Relaxation rate of a birth–death process with self-repressed production

A count n = 0, 1, 2, … rises by one at rate b(n) = 4n²/(n² + 25) + 40/(n + 4) (cooperative self-activation + self-repressed production) and falls by one at rate d(n) = 0.25n + 12 min(n, 3) (decay + service). Bound the generator's gap Δ, with no cut-off on n.

Bounds are rounded outwards (lower ones down, upper ones up). Percentages come from the printed bounds.

For any observable f, the differences f(n+1) − f(n) decay under a tridiagonal matrix whose row n is −d(n), a(n) = b(n) + d(n+1), −b(n+1). Constants drop out, so its lowest level is Δ. A positive trial vector with successive ratios v(n) gives Chen's Barta-type bound Δ ≥ inf κ(n), κ = a(n) − d(n)/v(n−1) − b(n+1)v(n).
With v = 1, κ = (n⁶ + 11n⁵ + 249n⁴ + 69n³ + 2680n² − 4750n + 109000)/[4(n + 5)(n + 4)(n² + 25)(n² + 2n + 26)] for n ≥ 3, and runs 733/52, 13.2, 12.7, 0.462, 0.367, 0.334, …. Its infimum is the limit n → ∞, so Δ ≥ 1/4.
With v = 3/2, κ = (n⁷ + 134n⁶ + 1202n⁵ + 11136n⁴ + 59447n³ + 235330n² + 751750n + 1563000)/[12(n + 5)(n + 4)(n² + 25)(n² + 2n + 26)] for n ≥ 3, and runs 521/52, 13.7, 17.5, 9.43, 9.48, 9.57, …. Its least value is at n = 3, so Δ ≥ 9.43.

From π(n+1)/π(n) = b(n)/d(n+1), the equilibrium π runs 0.46, 0.38, 0.13, 0.025, 0.0045, …, with median 1. Hardy's inequality gives Δ ≥ 1/(4B), where B is the largest product of a tail's probability and the resistance Σ1/(πb) between it and the median. From the unrounded π, the largest on each side are 1/b(0) = 1/10 for n = 0 and 0.156 × 0.323 for n ≥ 2. So Δ ≥ 1/(4 × 0.1) ≥ 2.50.

To force κ ≥ x, take p(n) = b(n+1)v(n) from the pivots p(n) = a(n) − x − b(n)d(n)/p(n−1). Long values of b, d and a are shown to five digits, but used unrounded:
n | b | d | a | p at x = 12.5, rounded down | at 12.6, up
0 | 10 | 0 | 22.25 | 9.75 | 9.65
1 | 106/13 | 12.25 | 849/26 | 9.9 | 9.71
2 | 628/87 | 24.5 | 43.968 | 13.6 | 13.2
3 | 806/119 | 36.75 | 5209/119 | 12.9 | 12.4
4 | 269/41 | 37 | 7185/164 | 12.4 | 11.7
5 | 58/9 | 37.25 | 791/18 | 12 | 10.9
6 | 388/61 | 37.5 | 44.111 | 11.7 | 9.63
7 | 2558/407 | 37.75 | 44.285 | 11.5 | 7.05
8 | 1658/267 | 38 | 44.460 | 11.4 | −1.61
9 | 4226/689 | 38.25 | 44.634 | 11.5 | –
10 | 212/35 | 38.5 | 6273/140 | – | –
As p(9) ≥ (9/5)b(10), continue with v = 9/5. Then κ(10 + j) − 12.5 ≥ (20j⁷ + 1719j⁶ + 58249j⁵ + 1040781j⁴ + 10627151j³ + 60542970j² + 163548250j + 104257500)/[180(j + 14)(j + 15)(j² + 20j + 125)(j² + 22j + 146)] ≥ 0, so Δ ≥ 12.5. The pivot −1.61 shows that a finite block has a level at or below 12.6, so Δ ≤ 12.6.

The same two tests, with x optimized:
pivots kept | tail v | Δ ≥ | Δ ≤ | width over the best upper bound | seconds
2 | 12/7 | 11.0 | 16.2 | 42% | 0.3
5 | 2 | 12.477 | 13.02 | 4.3% | 0.3
7 | 17/9 | 12.5186 | 12.68 | 1.3% | 0.3
10 | 9/5 | 12.5266 | 12.551 | 0.19% | 0.3
12 | 7/4 | 12.5275 | 12.5330 | 0.044% | 0.3
15 | 17/10 | 12.5277 | 12.5283 | 0.0048% | 0.3
17 | 5/3 | 12.5277 | 12.5279 | 0.0016% | 0.3

So 12.5277 ≤ Δ ≤ 12.5279, a width of 0.0016% of the upper bound. Hardy reaches 20% of that bound, and v = 3/2 reaches 75%. The test function n has ⟨b⟩/Var n ≈ 8.85/0.674, about 1.05 times that bound (uncertified).